A strict-correlation bound on the ground state of two electrons hopping on 5 sites of a square lattice

A finite lattice model has two spin-polarized electrons, at most one per site. The sites are A (1,0), B (1,1), C (1,2), D (0,3), E (1,3):

    A
    B
    C
  D E

The Coulomb pair energy 60/r is rounded to w = 60, 42, 30, 27, 20, 19 at squared distances r² = 1, 2, 4, 5, 9, 10. An attraction −w to each of B and E (−90 on the site itself) gives the rounded site energies v = A −80, B −120, C −120, D −87, E −120. With n_i counting the particles on site i, the Hamiltonian is Ĥ = T + Σ v_i n_i + W, where W is the total repulsion and T hops with amplitude −t = −3 along the bonds AB, BC, CE, DE. E₀ is its lowest eigenvalue.

Bounds are rounded outwards (lower ones down, upper ones up). Gaps come from the printed numbers.

The pair energies are
   B  C  D  E
A 60 30 19 20
B    60 27 30
C       42 60
D          60

Upper bounds. Without hopping, the best configuration (list of occupied sites) is BE, with repulsion 30 and site energy −240, so E₀ ≤ −210. A trial vector from diagonalizing 10 states gives E₀ ≤ −211.175, with ⟨n⟩ = A 0.01, B 0.98, C 0.02, D 0.01, E 0.98. Gaps are relative to the 1.175 that hopping gains.

Lower bounds. For any potential u, Ĥ = (T + Σ (v_i + u_i) n_i) + (W − Σ u_i n_i). The first part describes free fermions, and is at least the sum of its lowest filled levels, which are rounded down here. The second is classical, and is at least its minimum over the 10 configurations.
1. Take u = 0. The filled levels sum to −124.356 − 120.248 = −244.604. The classical minimum is 19, at AD. So E₀ ≥ −225.604 (gap 1228%).
2. Take u = −v, which leaves bare hopping. The filled levels sum to −5.197 − 3.000 = −8.197. The classical minimum is 30 − 240 = −210, at BE. So E₀ ≥ −218.197 (gap 598%).
3. Take the mean field of the trial occupations, Σ_{j≠i} w_ij ⟨n_j⟩, rounded and shifted: u = (48, 0, 87, 55, 0). The filled levels sum to −120.309 − 120.103 = −240.412. The classical minimum is 30 − 135 = −105, at AC. So E₀ ≥ −345.412 (gap 11424%).
4. Maximize over u, which is Kohn–Sham theory with the strictly correlated functional, and round: u = (0, 20, 42, 12, 22). The filled levels sum to −100.896 − 98.728 = −199.624. The classical minimum is 30 − 42 = −12, at AC (tied with BE and CD). So E₀ ≥ −211.624 (gap 38%).

Before u is rounded, mixtures of the free ground states and of the classical minima share one density, A 0.02, B 0.96, C 0.04, D 0.02, E 0.96 (uncertified). The determinant of the filled levels is itself a trial state, with energy at most −211.0. The gap of 0.449 has two sources: the trial vector lies 0.124 above step 4's sum of levels and 0.325 above its classical minimum. Five of the vector's likeliest configurations are
configuration | repulsion W | Σu | W − Σu above its minimum | probability
BE | 30 | 42 | 0 | 0.963
AE | 20 | 22 | 10 | 0.0093
BD | 27 | 32 | 7 | 0.0093
BC | 60 | 62 | 10 | 0.0092
CE | 60 | 64 | 8 | 0.0091

Changing the hopping, with u optimized anew and each gap relative to that hopping's gain:
t | E₀ ≥, with u = 0 | E₀ ≥, best u | E₀ ≤ | gap
1 | −222.5 | −210.188 | −210.133 | 41%
3 | −225.7 | −211.624 | −211.175 | 38%
10 | −238.8 | −223.62 | −221.14 | 22%
30 | −286.1 | −272.61 | −268.67 | 6.7%
100 | −472.5 | −460.60 | −456.64 | 1.6%